Delsarte–Yudin bounds for 61 particles on the sphere S² with the soft-core repulsion 1/(1 + (r/1.2)⁶)

N = 61 classical particles lie on the unit sphere in ℝ³, and r is the chord between two. The energy E sums 1/(1 + (r/1.2)⁶) over all 1830 pairs, and E₀ is its minimum. Particles may coincide.

Bounds are rounded outwards (lower ones down, upper ones up). Gaps and the slack on the trial come from the printed bounds.

Write 1/(1 + (r/1.2)⁶) as f(t), with t = x·y = 1 − r²/2. The zonal polynomials of S² are P₁ = t, P₂ = (3t² − 1)/2, P₃ = (5t³ − 3t)/2, P₄ = (35t⁴ − 30t² + 3)/8, P₅ = (63t⁵ − 70t³ + 15t)/8, … By the addition theorem, each structure factor S_k = 1 + (2/61) Σ_pairs P_k(t) is a sum of squares. For h = Σ c_k P_k,
E = 1860.5 c₀ − 30.5 h(1) + Σ_pairs (f − h) + 30.5 Σ_(k≥1) c_k S_k,
so E₀ ≥ 1860.5 c₀ − 30.5 h(1) if h ≤ f and c₁, c₂, … ≥ 0. Numerically f = 0.412 + 0.574 P₁ + 0.196 P₂ − 0.0817 P₃ − 0.106 P₄ − 0.0310 P₅ + 0.0170 P₆ + … The negative P₃ term rules out h = f.

Linear programs find h, and interval arithmetic proves h ≤ f. The dual optimum (uncertified) gives a particle w partners at each contact point t, and its first negative S_k shows the least degree worth trying next.
degree | t (w) with w ≥ 0.01 | f(t) | lower bound | next S_k ≤ −0.002 (k ≤ 30) | seconds
1 | −0.017 (60) | 0.262 | 479 | S₂ = −29 | 0.06
2 | −1 (5.8), −0.178 (42), 1 (12.2) | 0.045, 0.186, 1 | 619.23 | S₅ = −4.5 | 0.04
5 | −0.939 (6.6), −0.173 (41.1), 1 (12.3) | 0.049, 0.188, 1 | 620.37 | – | 0.05

The best of 300 descents puts the particles on 4 sites, to within r = 0.02: 1 site holding 16 and 3 sites holding 15. Pairs of sites lie at t = −0.342 (×3), −0.325 (×3). Its S_k start 0.0064, 0.031, 34, 16, 0.041, 24. Its verified energy gives 620.37 ≤ E₀ ≤ 624.73. Random positions average 754.7, so the correlation energy (the amount that the upper bound saves) is 130.0. Relative to the correlation energy, the gap is 112% at degree 1, 4.2% at 2 and 3.4% at 5.

A short certificate is exactly
h = 0.3497 + 0.469 P₁ + 0.172 P₂ + 0.009 P₅,
with h ≤ f proved on 13 subintervals. It has h(1) = 0.9997 against f(1) = 1, so E₀ ≥ 620.12. Its slack on the trial is 4.61. From unrounded values, the S_k supply 5.8% of that, including S₂ (3.6%). The table shares out the rest, assigning the trial's pairs to the nearest local minimum of f − h.
t | P₁, P₂, P₅ | f | h | pairs | share of slack
−0.948 | −0.948, 0.848, −0.352 | 0.0481 | 0.0478 | 0 | 0%
−0.174 | −0.174, −0.455, −0.281 | 0.1874 | 0.1874 | 1395 | 91.4%
1 | 1, 1, 1 | 1.0000 | 0.9997 | 435 | 2.8%

The same h gives E₀ ≥ 0.17485N² − 0.49985N for every N.
N | lower | trial's sites × occupancy | upper
59 | 579.16 | 5×10 + 1×9 | 589.04
60 | 599.4 | 1×11 + 4×10 + 1×9 | 610.0
61 | 620.12 | 1×16 + 3×15 | 624.73
62 | 641.1 | 2×11 + 4×10 | 652.2
63 | 662.48 | 3×16 + 1×15 | 667.38

Must particles come close? If all pairs have r ≥ r₀, h ≤ f is only needed there, and degree 30 gives E ≥ 620.46 for r₀ = 0.02, E ≥ 620.90 for r₀ = 0.05 and E ≥ 625.86 for r₀ = 0.1. The last exceeds the upper bound, so every ground state has a pair with r < 0.1.